Driven Jaynes–Cummings model: bounds on ⟨σz⟩

A doublet (σz = ±1, σ₊ = σ₋† = |↑⟩⟨↓|) couples to an untruncated oscillator a. In units of a's quantum,
H = a†a + 1.5σz + 1.5(aσ₊ + a†σ₋) + 0.5(σ₊ + σ₋).
Enclose ⟨σz⟩ in the lowest of the states that H connects to |0,↓⟩ (no quanta).

Bounds are rounded outwards (lower ones down, upper ones up), and pivots are rounded down. Widths come from the printed numbers.

aσ₊ annihilates |0,↓⟩, and σ₊ and a†σ₋ alternately generate |0,↓⟩, |0,↑⟩, |1,↓⟩, |1,↑⟩, |2,↓⟩, …. In this chain d(n) = ⟨n|H|n⟩ and β(n) = ⟨n−1|H|n⟩², counting sites from 0.
|j,↓⟩: d(2j) = j − 1.5, β(2j) = 2.25j.
|j,↑⟩: d(2j+1) = j + 1.5, β(2j+1) = 0.25.
Thus d = −1.5, 1.5, −0.5, 2.5, 0.5, 3.5, 1.5, 4.5, … and β = 0, 0.25, 2.25, 0.25, 4.5, 0.25, 6.75, 0.25, ….

The lowest state is a trial state for H + εσz, whose lowest level therefore obeys E(ε) ≤ E(0) + ε⟨σz⟩. So E(0) is needed from above, and E(±ε) from below. The state ψ = (100, −43, 59, −14, 14, −2, 2) has Σψ² = 15730 and Σdψ² = −15000 + 2773.5 − 1740.5 + 490 + 98 + 14 + 6 = −13359, and the links subtract 2(4300√0.25 + 2537√2.25 + 826√0.25 + 196√4.5 + 28√0.25 + 4√6.75) ≥ 13617.3, so ⟨H⟩ ≤ (−13359 − 13617.3)/15730 ≤ −1.7149. Its own value of σz, (−10000 + 1849 − 3481 + 196 − 196 + 4 − 4)/15730 ≈ −0.739, is no bound.

For ε = 0.05, d(2j) = j − 1.55 and d(2j+1) = j + 1.55. For any weight q > 0, a link can lower the energy by at most qψ(n)² + (β/q)ψ(n−1)², by a completed square. So H ≥ diag R, with R(n) = d(n) − q(n) − β(n+1)/q(n+1) and q(0) = 0. The weights q(2j) = 0.9j and q(2j+1) = 2.5 give
R(2j) = j − 1.55 − 0.9j − 0.1 = 0.1j − 1.65,
R(2j+1) = j + 1.55 − 2.5 − 2.5 = j − 3.45.
Beyond site 6, R(n) ≥ R(8) = −1.25 ≥ x = −1.7527, so there the pivots of H − x, eliminated inwards by p(n) = d(n) − x − β(n+1)/p(n+1), are at least q(n). From q(7) = 2.5, rounding down:
p(6): 3.2027 − 0.25/2.5 → 3.1027
p(5): 5.3027 − 6.75/3.1027 → 3.1271
p(4): 2.2027 − 0.25/3.1271 → 2.1227
p(3): 4.3027 − 4.5/2.1227 → 2.1827
p(2): 1.2027 − 0.25/2.1827 → 1.0881
p(1): 3.3027 − 2.25/1.0881 → 1.2348
p(0): 0.2027 − 0.25/1.2348 → 0.0002
All are positive, so E(0.05) ≥ −1.7527.

For ε = −0.05, d(2j) = j − 1.45 and d(2j+1) = j + 1.45. The same q gives R(2j) = 0.1j − 1.55 and R(2j+1) = j − 3.55. Beyond site 6, R(n) ≥ R(8) = −1.15 ≥ x = −1.6788, and from q(7) = 2.5:
p(6): 3.2288 − 0.25/2.5 → 3.1288
p(5): 5.1288 − 6.75/3.1288 → 2.9714
p(4): 2.2288 − 0.25/2.9714 → 2.1446
p(3): 4.1288 − 4.5/2.1446 → 2.0305
p(2): 1.2288 − 0.25/2.0305 → 1.1056
p(1): 3.1288 − 2.25/1.1056 → 1.0937
p(0): 0.2288 − 0.25/1.0937 → 0.0002
So E(−0.05) ≥ −1.6788.

Hence ⟨σz⟩ ≥ (−1.7527 + 1.7149)/0.05 = −0.756 and ⟨σz⟩ ≤ (−1.7149 + 1.6788)/0.05 = −0.722. With more digits in the energies:
last site kept | ε | lower | upper | width/range of σz
3 | ±0.1 | −0.93 | −0.50 | 0.22
3 | ±0.01 | −2.59 | 1.16 | 1.9
3 | ±0.001 | −19.4 | 18.0 | 19
6 | ±0.1 | −0.761 | −0.715 | 0.023
6 | ±0.01 | −0.7434 | −0.7346 | 0.0044
6 | ±0.001 | −0.762 | −0.717 | 0.023
10 | ±0.1 | −0.761 | −0.715 | 0.023
10 | ±0.01 | −0.7413 | −0.7368 | 0.0023
10 | ±0.001 | −0.73926 | −0.73881 | 2.3e-4

The curvature −E″(0) ≈ 0.44 adds about 0.44|ε| to the width at small ε, while errors in the energies are divided by |ε|. From the row with last site 10 and ε = ±0.001, −0.73926 ≤ ⟨σz⟩ ≤ −0.73881.